Error bounds on the P–P spin correlation in diphosphorus

Diphosphorus, P₂, has a bond of 1.89 Å along z. Ĥ is the Coulomb Hamiltonian of 10 electrons (20 more are frozen) in 8 orbitals: 4σg² 4σu² 5σg² 2πu⁴ of Hartree–Fock (RHF) in cc-pVTZ, and the 3 virtual combinations closest to the STO-3G space. Its rounded integrals define a finite-basis problem, not the continuum one. Energies are in mEh, with totals counted from E(RHF) = −681.490 Eh. The Fock levels are 4σg −901, 4σu −605, 5σg −406, 2πu −370, 2πg 123 and 5σu 475. Percentages are uncertified weights of vectors in excitations i → a of the RHF determinant (only the largest are listed).

ψ is the lowest of 176 ¹Ag states (in D₂h), and A is the P–P spin correlation, the scalar product of the valence spins on the two atoms. Operators are projected on these states. Atomic orbitals are the valence STO-3G functions, projected on the active orbitals and Löwdin-orthogonalized. Enclose ⟨A⟩ in ψ from the means E, a and standard deviations σ, Δ of Ĥ, A in trial states φ: the normalized Møller–Plesset wavefunctions through a given order. A sharp floor under the second level may be used. Bounds are rounded outwards. Widths are taken from the printed bounds; other table entries, intermediate steps and diagnostics use unrounded values.

As an exception, ratios quoted in the text come from the printed numbers. Bounds on sin θ and the margin after ± are rounded up, and the worst-case cos θ down.

On the ¹Ag states, verified factorizations give A₋ = −3.75 ≤ A ≤ A₊ = 0. The determinant's Δ² = 0.992² is 48% 2πu² → 2πg², 20% 4σg 2πu → 2πg 5σu and 18% 5σg 2πu → 2πg 5σu, and its σ² = 319² is 38% 2πu² → 2πg², 27% 5σg 2πu → 2πg 5σu and 12% 4σg 2πu → 2πg 5σu. The second ¹Ag level (96% 2πu² → 2πg²), rounded down, is β = 296. A verified Cholesky factorization of Ĥ − β plus a rank-one term proves that only ψ lies below it (this step needs the whole matrix, and is not timed below).

Write ψ = φ cos θ + χ sin θ, with χ ⊥ φ. Any admixture of levels above β adds to the spread of φ's energy, so (Temple, Eckart) tan θ ≤ σ/(β − E), which for order 1 is 124.4/(296 + 77.3): at worst, sin θ = 0.317 and cos θ = 0.9484. If B ⪰ 0 has mean b in φ, Cauchy–Schwarz gives ⟨B⟩ ≥ ⟨ψ|B|φ⟩²/b ≥ (b cos θ − Δ sin θ)²/b for a positive bracket (Weinhold). Here a = −1.308 and Δ = 1.081. For B = A + 3.75 the bracket is 2.442×0.9484 − 1.081×0.317 = 1.973, so ⟨A⟩ ≥ −3.75 + 1.973²/2.442 ≈ −2.16. For B = 0 − A the bracket is 1.308×0.9484 − 1.081×0.317 = 0.898, so ⟨A⟩ ≤ 0 − 0.898²/1.308 ≈ −0.61. Without Δ, the bound a ± (A₊ − A₋) sin θ = −1.308 ± 1.19 is 1.5 times as wide.

The same steps for each trial state, with the milliseconds taken to find it, give:
φ | dimension | ms | E | σ | a | Δ | sin θ ≤ | lower | upper
RHF | 1 | <0.1 | 0.0 | 319 | −1.125 | 0.992 | 0.733 | −3.33 | A₊
order 1 | 30 | 0.2 | −77.3 | 124 | −1.308 | 1.08 | 0.317 | −2.16 | −0.61
order 2 | 137 | 0.3 | −85.6 | 36.5 | −1.377 | 1.12 | 0.0953 | −1.61 | −1.16
order 3 | 176 | 0.4 | −86.6 | 15.9 | −1.414 | 1.13 | 0.0416 | −1.52 | −1.31
order 4 | 176 | 0.4 | −86.8 | 8.22 | −1.436 | 1.14 | 0.0215 | −1.486 | −1.386
order 6 | 176 | 0.5 | −86.9 | 2.38 | −1.455 | 1.15 | 0.00623 | −1.470 | −1.440
order 8 | 176 | 0.7 | −86.9 | 0.718 | −1.4608 | 1.15 | 0.00188 | −1.4652 | −1.4564

The RHF value, −1.1250, is first excluded by order 2, and order 8 proves that correlation in this space lowers ⟨A⟩ by 0.3314 to 0.3402. ⟨A⟩ is negative, as order 1 is the first to prove. The width at order 8 is 2.6% of 0.338, the distance from RHF's −1.125 to the uncertified true −1.463.

Diagonalization (uncertified) gives E₀ = −86.90 and ⟨A⟩ = −1.46330, and locates the slack. For some of the trial states, the table compares the bound on sin θ that an exact E₀ would allow with the true value, and then shows what the error χ is made of and how much it changes ⟨A⟩:
φ | E − E₀ | Eckart's √((E − E₀)/(β − E₀)) | true sin θ | χ | unsigned cosine of χ and (A − a)φ | linear term, sin 2θ ⟨χ, Aφ⟩ | ⟨A⟩ − a
order 1 | 9.6 | 0.16 | 0.098 | 56% doubles | 0.71 | −0.15 | −0.16
order 2 | 1.3 | 0.060 | 0.047 | 77% doubles | 0.80 | −0.084 | −0.086
order 3 | 0.34 | 0.030 | 0.026 | 83% doubles | 0.82 | −0.048 | −0.049
order 4 | 0.10 | 0.017 | 0.015 | 85% doubles | 0.82 | −0.027 | −0.027
order 6 | 0.0093 | 0.0050 | 0.0045 | 85% doubles | 0.81 | −0.0084 | −0.0085

At order 2, the bound on sin θ is 2.0 times the truth: it allows for an error only 383 above E₀, while the root-mean-square excitation is 774.

With order 8's sin θ ≤ 0.00188, other observables are bounded too:
observable | range | RHF | a | Δ | lower | upper
quadrupole moment Θ_zz, ½Σq(3z² − r²) over all charges q, about the centre of nuclear charge (in ea₀²) | [−16.6, 22.9] | 0.641 | 0.518 | 5.47 | 0.497 | 0.539
occupation of 2πg, the number of electrons in that shell | [0, 4] | 0 | 0.1461 | 0.520 | 0.1441 | 0.1481

Varying P–P, with new orbitals, order 8 gives:
P–P | β − E | σ | sin θ ≤ | range | a | Δ | lower | upper
1.60 Å | 551 | 0.291 | 0.000528 | [−3.75, 0] | −1.3645 | 1.11 | −1.3657 | −1.3633
1.89 Å | 383 | 0.718 | 0.00188 | [−3.75, 0] | −1.4608 | 1.15 | −1.4652 | −1.4564
2.20 Å | 262 | 1.77 | 0.00675 | [−3.75, 0] | −1.609 | 1.21 | −1.626 | −1.592
2.60 Å | 170 | 15.2 | 0.0892 | [−3.75, 0] | −1.89 | 1.28 | −2.13 | −1.65
3.00 Å | 95 | 277 | 0.946 | [−3.75, 0] | −2.24 | 1.33 | A₋ | A₊

So ⟨A⟩ falls at each step up to 2.60 Å.